Frustration among twelve commuting Pauli strings on six qubits

Each site has a spin ½ with Pauli matrices X, Y, Z, and a string is a product of these. Using the relations among its commuting terms, find the lowest eigenvalue E₀ of
  (a) H = −2Z₁X₂ + 2X₅Z₆ − 2X₁Z₂X₃ + 2Y₁Y₂X₃ − Z₁Z₃Z₄ + X₂Z₃Z₄ − X₃X₄X₅ − Z₁Y₃Y₄Z₆ − Z₁Z₃Z₅X₆ + 2Z₁Z₃Y₅Y₆ + X₂Y₃Y₄X₅ + 2X₂Z₃Z₅X₆
  (b) H = −5Z₁X₂ − 2Z₅Z₆ − 5X₁Z₂Z₃ + 3Y₁Y₂Z₃ + 3Z₁X₃X₄ − 3X₄Y₅X₆ − 2X₄X₅Y₆ + 2X₁Z₂Z₄Z₅ − 2Z₁Y₃Y₄Z₅ − 2X₂Y₃Y₄Z₆ − 4X₂X₃Y₅X₆ − 3Z₃Y₄X₅X₆
  (c) H = −Y₁Z₂ − Z₅Y₆ − 2Z₁X₂Z₃ − Y₁Y₃Z₄ + 2Z₃Y₄Z₅ − Z₃Y₄Y₆ − Z₄X₅Z₆ − Z₄Y₅X₆ − 2X₁Y₂Y₄Z₅ − 2Y₁Z₂Z₅Y₆ + 2Y₁X₃X₄Y₆ − Z₂X₃X₄Y₆
  (d) H = −2X₁Z₂ − 2Z₅X₆ + Z₁X₂X₃ + 2X₁Z₃Z₄ − 2X₃Y₄Z₅ − 2X₃Y₄X₆ − Z₄X₅Y₆ + 2Y₁Y₂Y₄Z₅ − X₁Y₃X₄X₆ − X₁Z₃X₅Y₆ + X₃X₄X₅Z₆ − X₃X₄Y₅Y₆

(a) Give each string the sign that H favours: g₁ = Z₁X₂, g₂ = −X₅Z₆, g₃ = X₁Z₂X₃, g₄ = −Y₁Y₂X₃, g₅ = Z₁Z₃Z₄, g₆ = −X₂Z₃Z₄, g₇ = X₃X₄X₅, g₈ = Z₁Y₃Y₄Z₆, g₉ = Z₁Z₃Z₅X₆, g₁₀ = −Z₁Z₃Y₅Y₆, g₁₁ = −X₂Y₃Y₄X₅, g₁₂ = −X₂Z₃Z₅X₆. With the projectors uₖ = (1 − gₖ)/2,
  H = −18 + 4u₁ + 4u₂ + 4u₃ + 4u₄ + 2u₅ + 2u₆ + 2u₇ + 2u₈ + 2u₉ + 4u₁₀ + 2u₁₁ + 4u₁₂.

Where a product is −1, at least one factor is −1. Among the frustrated products are
  g₁g₃g₄ = (Y₁Y₂X₃)(−Y₁Y₂X₃) = −1, so u₁ + u₃ + u₄ ≥ 1
  g₆g₇g₁₁ = (X₂Y₃Y₄X₅)(−X₂Y₃Y₄X₅) = −1, so u₆ + u₇ + u₁₁ ≥ 1
With weights 4 and 2 they add up to 4u₁ + 4u₃ + 4u₄ + 2u₆ + 2u₇ + 2u₁₁ ≥ 6. No coefficient exceeds H's, so E₀ ≥ −18 + 6 = −12.

The strings g₁, g₂, g₃, g₅, g₇ and g₉ are independent, so some state has g₁ = −1, g₂ = g₃ = g₅ = g₇ = g₉ = 1. In it
  g₄ = −g₁g₃ = 1
  g₆ = −g₁g₅ = 1
  g₈ = g₂g₅g₇ = 1
  g₁₀ = g₂g₉ = 1
  g₁₁ = g₁g₅g₇ = −1
  g₁₂ = −g₁g₉ = 1
It pays for g₁ and g₁₁, and has energy −18 + 4 + 2 = −12. The bounds meet, so E₀ = −12.

(b) Let g₁ = Z₁X₂, g₂ = Z₅Z₆, g₃ = X₁Z₂Z₃, g₄ = −Y₁Y₂Z₃, g₅ = −Z₁X₃X₄, g₆ = X₄Y₅X₆, g₇ = X₄X₅Y₆, g₈ = −X₁Z₂Z₄Z₅, g₉ = Z₁Y₃Y₄Z₅, g₁₀ = X₂Y₃Y₄Z₆, g₁₁ = X₂X₃Y₅X₆, g₁₂ = Z₃Y₄X₅X₆. Then
  H = −36 + 10u₁ + 4u₂ + 10u₃ + 6u₄ + 6u₅ + 6u₆ + 4u₇ + 4u₈ + 4u₉ + 4u₁₀ + 8u₁₁ + 6u₁₂.

Among the frustrated products are
  g₁g₃g₄ = (Y₁Y₂Z₃)(−Y₁Y₂Z₃) = −1, so u₁ + u₃ + u₄ ≥ 1
  g₁g₅g₆g₁₁ = (−X₂X₃X₄)(X₄Y₅X₆)(X₂X₃Y₅X₆) = (−X₂X₃Y₅X₆)(X₂X₃Y₅X₆) = −1, so u₁ + u₅ + u₆ + u₁₁ ≥ 1
  g₂g₁₀g₁₁g₁₂ = (X₂Y₃Y₄Z₅)(X₂X₃Y₅X₆)(Z₃Y₄X₅X₆) = (−Z₃Y₄X₅X₆)(Z₃Y₄X₅X₆) = −1, so u₂ + u₁₀ + u₁₁ + u₁₂ ≥ 1
  g₃g₅g₈g₉ = (−Y₁Z₂Y₃X₄)(−X₁Z₂Z₄Z₅)(Z₁Y₃Y₄Z₅) = (−Z₁Y₃Y₄Z₅)(Z₁Y₃Y₄Z₅) = −1, so u₃ + u₅ + u₈ + u₉ ≥ 1
  g₃g₆g₈g₁₂ = (X₁Z₂Z₃X₄Y₅X₆)(−X₁Z₂Z₄Z₅)(Z₃Y₄X₅X₆) = (−Z₃Y₄X₅X₆)(Z₃Y₄X₅X₆) = −1, so u₃ + u₆ + u₈ + u₁₂ ≥ 1
With weights 6, 4, 4, 2 and 2 they add up to 10u₁ + 4u₂ + 10u₃ + 6u₄ + 6u₅ + 6u₆ + 4u₈ + 2u₉ + 4u₁₀ + 8u₁₁ + 6u₁₂ ≥ 18, so E₀ ≥ −36 + 18 = −18.

The strings g₁, g₂, g₃, g₅, g₆ and g₈ are independent, so some state has g₁ = g₂ = g₃ = g₅ = g₆ = 1, g₈ = −1. In it
  g₄ = −g₁g₃ = −1
  g₇ = g₂g₆ = 1
  g₉ = −g₃g₅g₈ = 1
  g₁₀ = −g₁g₂g₃g₅g₈ = 1
  g₁₁ = −g₁g₅g₆ = −1
  g₁₂ = −g₃g₆g₈ = 1
It pays for g₄, g₈ and g₁₁, and has energy −36 + 6 + 4 + 8 = −18. The bounds meet, so E₀ = −18.

(c) Let g₁ = Y₁Z₂, g₂ = Z₅Y₆, g₃ = Z₁X₂Z₃, g₄ = Y₁Y₃Z₄, g₅ = −Z₃Y₄Z₅, g₆ = Z₃Y₄Y₆, g₇ = Z₄X₅Z₆, g₈ = Z₄Y₅X₆, g₉ = X₁Y₂Y₄Z₅, g₁₀ = Y₁Z₂Z₅Y₆, g₁₁ = −Y₁X₃X₄Y₆, g₁₂ = Z₂X₃X₄Y₆. Then
  H = −17 + 2u₁ + 2u₂ + 4u₃ + 2u₄ + 4u₅ + 2u₆ + 2u₇ + 2u₈ + 4u₉ + 4u₁₀ + 4u₁₁ + 2u₁₂.

Among the frustrated products are
  g₁g₁₁g₁₂ = (−Z₂X₃X₄Y₆)(Z₂X₃X₄Y₆) = −1, so u₁ + u₁₁ + u₁₂ ≥ 1
  g₂g₇g₈ = (−Z₄Y₅X₆)(Z₄Y₅X₆) = −1, so u₂ + u₇ + u₈ ≥ 1
  g₄g₆g₁₁ = (Y₁X₃X₄Y₆)(−Y₁X₃X₄Y₆) = −1, so u₄ + u₆ + u₁₁ ≥ 1
With weights 2, 2 and 2 they add up to 2u₁ + 2u₂ + 2u₄ + 2u₆ + 2u₇ + 2u₈ + 4u₁₁ + 2u₁₂ ≥ 6, so E₀ ≥ −17 + 6 = −11.

The strings g₁, g₂, g₃, g₄, g₅ and g₇ are independent, so some state has g₁ = g₂ = g₃ = g₄ = g₅ = g₇ = 1. In it
  g₆ = −g₂g₅ = −1
  g₈ = −g₂g₇ = −1
  g₉ = g₁g₃g₅ = 1
  g₁₀ = g₁g₂ = 1
  g₁₁ = g₂g₄g₅ = 1
  g₁₂ = −g₁g₂g₄g₅ = −1
It pays for g₆, g₈ and g₁₂, and has energy −17 + 2 + 2 + 2 = −11. The bounds meet, so E₀ = −11.

(d) Let g₁ = X₁Z₂, g₂ = Z₅X₆, g₃ = −Z₁X₂X₃, g₄ = −X₁Z₃Z₄, g₅ = X₃Y₄Z₅, g₆ = X₃Y₄X₆, g₇ = Z₄X₅Y₆, g₈ = −Y₁Y₂Y₄Z₅, g₉ = X₁Y₃X₄X₆, g₁₀ = X₁Z₃X₅Y₆, g₁₁ = −X₃X₄X₅Z₆, g₁₂ = X₃X₄Y₅Y₆. Then
  H = −18 + 4u₁ + 4u₂ + 2u₃ + 4u₄ + 4u₅ + 4u₆ + 2u₇ + 4u₈ + 2u₉ + 2u₁₀ + 2u₁₁ + 2u₁₂.

Among the frustrated products are
  g₂g₁₁g₁₂ = (−X₃X₄Y₅Y₆)(X₃X₄Y₅Y₆) = −1, so u₂ + u₁₁ + u₁₂ ≥ 1
  g₄g₆g₉ = (−X₁Y₃X₄X₆)(X₁Y₃X₄X₆) = −1, so u₄ + u₆ + u₉ ≥ 1
  g₄g₇g₁₀ = (−X₁Z₃X₅Y₆)(X₁Z₃X₅Y₆) = −1, so u₄ + u₇ + u₁₀ ≥ 1
With weights 2, 2 and 2 they add up to 2u₂ + 4u₄ + 2u₆ + 2u₇ + 2u₉ + 2u₁₀ + 2u₁₁ + 2u₁₂ ≥ 6, so E₀ ≥ −18 + 6 = −12.

The strings g₁, g₂, g₃, g₄, g₅ and g₇ are independent, so some state has g₁ = g₂ = g₃ = g₄ = g₅ = g₇ = 1. In it
  g₆ = g₂g₅ = 1
  g₈ = g₁g₃g₅ = 1
  g₉ = −g₂g₄g₅ = −1
  g₁₀ = −g₄g₇ = −1
  g₁₁ = g₂g₅g₇ = 1
  g₁₂ = −g₅g₇ = −1
It pays for g₉, g₁₀ and g₁₂, and has energy −18 + 2 + 2 + 2 = −12. The bounds meet, so E₀ = −12.